Heat-bath dynamics of sequences of 5 letters with forbidden neighbours

Each site of an infinite chain holds one of a, b, c, d, e. There may be no string ae, bd, cc, ce, db, de, ea, ec or ed. All allowed configurations have equal weight. At rate 1 each site is redrawn given all the others. Bound the generator's gap Δ in equilibrium.

All bounds are rounded outwards (lower ones down, upper ones up). The percentage width comes from the printed bounds, as does the percentage after “at least”, which is rounded down.

Minus the generator is H = Σhᵢ, with projectors hᵢ = 1 − (conditional average over site i). In each context, with a dot for that site, the odds of a:b:c:d:e are
1:1:1:1:0 in a·a
1:1:1:0:0 in a·b b·a
1:1:0:1:0 in a·c c·a c·c
1:0:1:1:0 in a·d d·a d·d
1:1:1:0:1 in b·b
1:1:0:0:0 in b·c c·b
1:0:1:0:0 in b·d d·b
0:1:0:0:1 in b·e e·b e·e
1:0:0:1:0 in c·d d·c
Elsewhere its value is forced.
The moves connect all fillings of 3 or more sites, so only constants are invariant.

H² is H plus anticommutators, and only nearby ones can be negative. They obey {hᵢ,hⱼ} ≥ −c(hᵢ + hⱼ), with c the largest canonical correlation below 1 between the two sites, given the rest. The leading cases, one for each nonzero value:
context | joint weights | c²
a··a | [[1,1,1,1,0], [1,1,1,0,0], [1,1,0,1,0], [1,0,1,1,0], [0,0,0,0,0]] | (144x − 1)(9x − 1)² = 0, x = 1/9
a··b | [[1,1,1,0,0], [1,1,1,0,1], [1,1,0,0,0], [1,0,1,0,0], [0,0,0,0,0]] | (6x − 1)(288x² − 58x + 1) = 0, x = (29 + √553)/288
a··c | [[1,1,0,1,0], [1,1,0,0,0], [1,1,0,1,0], [1,0,0,1,0], [0,0,0,0,0]] | (36x − 1)(6x − 1) = 0, x = 1/6
a··e | [[0,1,0,0,0], [0,1,0,0,1], [0,1,0,0,0], [0,0,0,0,0], [0,0,0,0,0]] | 1/3
b··b | [[1,1,1,0,0], [1,1,1,0,1], [1,1,0,0,0], [0,0,0,0,0], [0,1,0,0,1]] | 2304x³ − 976x² + 92x − 1 = 0, x = 0.292
b··c | [[1,1,0,1,0], [1,1,0,0,0], [1,1,0,1,0], [0,0,0,0,0], [0,1,0,0,0]] | 72x² − 19x + 1 = 0, x = (19 + √73)/144
b··d | [[1,0,1,1,0], [1,0,1,0,0], [1,0,0,1,0], [0,0,0,0,0], [0,0,0,0,0]] | (36x − 1)(4x − 1) = 0, x = 1/4
So c ≤ 0.578: H² ≥ (1 − 2c)H has coefficient −0.156 and fails.

The transfer matrix on a, b, c, d, e is [[1,1,1,1,0], [1,1,1,0,1], [1,1,0,1,0], [1,0,1,1,0], [0,1,0,0,1]]. From x⁵ − 4x⁴ + 7x² − 1 = 0 its top eigenvalue is 3.403, with eigenvector (1, 0.8923, 0.7729, 0.7378, 0.3713). Unrounded, these give P(aa) = 0.09554, P(ab) = 0.08525, P(ac) = 0.07384, P(ad) = 0.07049, P(ba) = 0.08525, P(bb) = 0.07607, P(bc) = 0.06589, P(be) = 0.03166, P(ca) = 0.07384, P(cb) = 0.06589, P(cd) = 0.05448, P(da) = 0.07049, P(dc) = 0.05448, P(dd) = 0.05200, P(eb) = 0.03166, P(ee) = 0.01317.

Upper bounds. A test function Σₓe^(ikx)uₓ gives Δ ≤ f/S, its Dirichlet form over its variance, per site. Below, [w] is 1 where the string w occurs and 0 elsewhere. For u = [e] at k = 0, f sums probability × rate × |change|² over one direction of each move that contributes: b(e→a)b 0.022354 × 1/4 × 1; b(e→b)b 0.022354 × 1/4 × 1; b(e→b)e 0.0093027 × 1/2 × 1; b(e→c)b 0.022354 × 1/4 × 1; e(e→b) 0.013174 × 1/2 × 1. S is the Fourier sum of the covariances at all distances, and both come from unrounded values. The best few distinct bounds from each length of string, with k the best multiple of π/2 or π/3 for each u:
u | mean | covariance at distance 0, 1, … | k | S | f | Δ ≤
[e] | 0.0448 | 0.0428, 0.0112, 0.00573 | 0 | 0.086955 | 0.028004 | 0.323
[b] − [c] | 0.0647 | 0.449, −0.0599, 0.0581 | π | 0.703 | 0.328 | 0.467
[b] − [d] | 0.0819 | 0.429, 0.121, 0.0546 | 0 | 0.883 | 0.311 | 0.353
[d] − [e] | 0.132 | 0.204, 0.0477, 0.0361 | 0 | 0.432 | 0.143 | 0.332
[be] | 0.0317 | 0.0307, −0.00100, 0.00173 | 0 | 0.0348902 | 0.0187014 | 0.537
[ee] | 0.0132 | 0.0130, 0.00370, 0.000964 | 0 | 0.02421 | 0.01705 | 0.705
Optimizing u on 2, 3, 4 sites (11, 38, 129 parameters, 0.1 s) gives Δ ≤ 0.190, 0.183, 0.182 at k = 0.

Lower bounds. Let εₘ be the least nonzero level of m consecutive terms with the worst fixed boundary. Terms more than 1 apart commute, so their products are ≥ 0, and ‖h‖ ≤ 1. Squaring the block and adding its translates, as Knabe did, then gives Δ ≥ (mεₘ − 1)/(m − 1). Gosset and Mozgunov's weights j(m + 1 − j) on the terms give (25/21)(ε₄ − 1/5) at m = 4. A semidefinite program also finds a γ for which H² − γH splits into positive m-term pieces and positive distant products, so Δ ≥ γ.
m | largest matrix | εₘ ≥ | that boundary | Knabe | Gosset–Mozgunov | unknowns in the program | γ | seconds
2 | 13 | 0.4226 | a…e | none | none | 45 | fails (≈ −0.080) | 0.08
3 | 44 | 0.3004 | d…e | none | 0.000555 | 698 | 0.113 | 0.8
4 | 149 | 0.2646 | b…b | 0.0194 | 0.0769 | 8717 | 0.160 | 139

So 0.160 ≤ Δ ≤ 0.182, a width of 12% of the upper bound. The level ε₄ exceeds Δ by at least 45%.